The one-dimensional soft-Coulomb model of Be²⁺

Two electrons on a continuous line repel by w(r) = 1/√(r² + 0.25), in atomic units. A nucleus of charge 4 attracts each with v(x) = −4/√(x² + 0.25). E is the lowest singlet, and E′ the lowest triplet.

Bounds, including those on v, orbital energies and Onsager's cost, are rounded outwards (lower ones down, upper ones up). Gaps and the percentage recovered come from the printed numbers.

Cutting the line at ±6 with Neumann conditions can only lower E, and v ≥ −0.665 outside. With one or two electrons out there, their repulsion dropped and the rest bounded as below, the energy is at least −5.934 − 0.665 = −6.599 or −2 × 0.665 = −1.330. So a lower bound for |x| < 6 holds on the whole line, up to −6.599.

At the nucleus, v(0) = −8. Inside the cuts, orbitals 1 to 7 have energies of at least −5.934, −3.089, −1.862, −1.224, −0.887, −0.692, −0.469. Dropping w gives E ≥ −2 × 5.934 = −11.868.

Onsager: w is positive definite, so the two electrons with countercharge 1.6 at 0 have energy ≥ 0, self-terms included. In place of their repulsion, v becomes −2.4/√(x² + 0.25), at a cost of ½(2 + 1.6²)w(0) ≤ 4.560. The new levels inside the cuts give E ≥ −2 × 3.311 − 4.560 = −11.182, recovering 46% of w's effect (about 1.49).

A preliminary trial state gives E ≤ −10.37. Bazley's inequality w ≥ P[P(w + c)⁻¹P]⁻¹P − c holds for any projection P and shift c > 0. If P keeps the orbital products with energy under the cutoff −10.37 + c, all others stay at or above −10.37, and a finite matrix gives the bound. For the orbitals (1,1) alone, ⟨w⟩ ≈ 1.518 would become 1/0.4085 − 1 ≈ 1.448 at c = 1. The cutoff −9.37 keeps one singlet and gives −10.420. The best trial state's main configurations in the first eight orbitals have these uncertified weights.
orbitals | energy | in that matrix's lowest state | in the best trial state (hard-wall orbitals)
(1,1) | −2 × 5.934 = −11.868 | 1.0000 | 0.9942
(1,3) | −5.934 − 1.862 = −7.796 | left out | 0.0032
(2,2) | −2 × 3.089 = −6.178 | left out | 0.0013
(1,5) | −5.934 − 0.887 = −6.821 | left out | 0.0004
(1,7) | −5.934 − 0.469 = −6.403 | left out | 0.0002
all others | – | under 0.0005 | 0.0007

Rayleigh–Ritz with walls at ±6 gives upper bounds, and gaps are relative to w's effect, 1.49.
c | cutoff | Neumann states | lower | upper | gap | time
1 | −9.37 | 1 | −10.420 | −10.349 | 4.8% | 50 ms
3 | −7.37 | 3 | −10.388 | −10.360 | 1.9% | 50 ms
7 | −3.37 | 19 | −10.3783 | −10.3738 | 0.30% | 50 ms
15 | 4.63 | 115 | −10.37686 | −10.37627 | 0.040% | 90 ms
30 | 19.63 | 295 | −10.376704 | −10.376651 | 0.0036% | 0.18 s
At the fixed cutoff 4.63, c = 0.75 gives −10.38150, c = 7.5 gives −10.37738, c = 15 gives −10.37686 and c = 16.5 gives only the omitted states' 4.63 − 16.5 = −11.87. Altogether −10.376704 ≤ E ≤ −10.376651.

The same method encloses the other state.
state | bound without w (inside the cuts) | main orbitals and weight | lower | upper | minus E
lowest triplet | −9.023 | (1,2), 99% | −8.110709 | −8.110679 | [2.265942, 2.266025]

Heavier nuclei give:
nuclear charge | E | E′ − E
5 | [−13.71357, −13.71350] | [2.84218, 2.84230]
6 | [−17.11521, −17.11513] | [3.37543, 3.37557]
8 | [−24.05385, −24.05375] | [4.34380, 4.34399]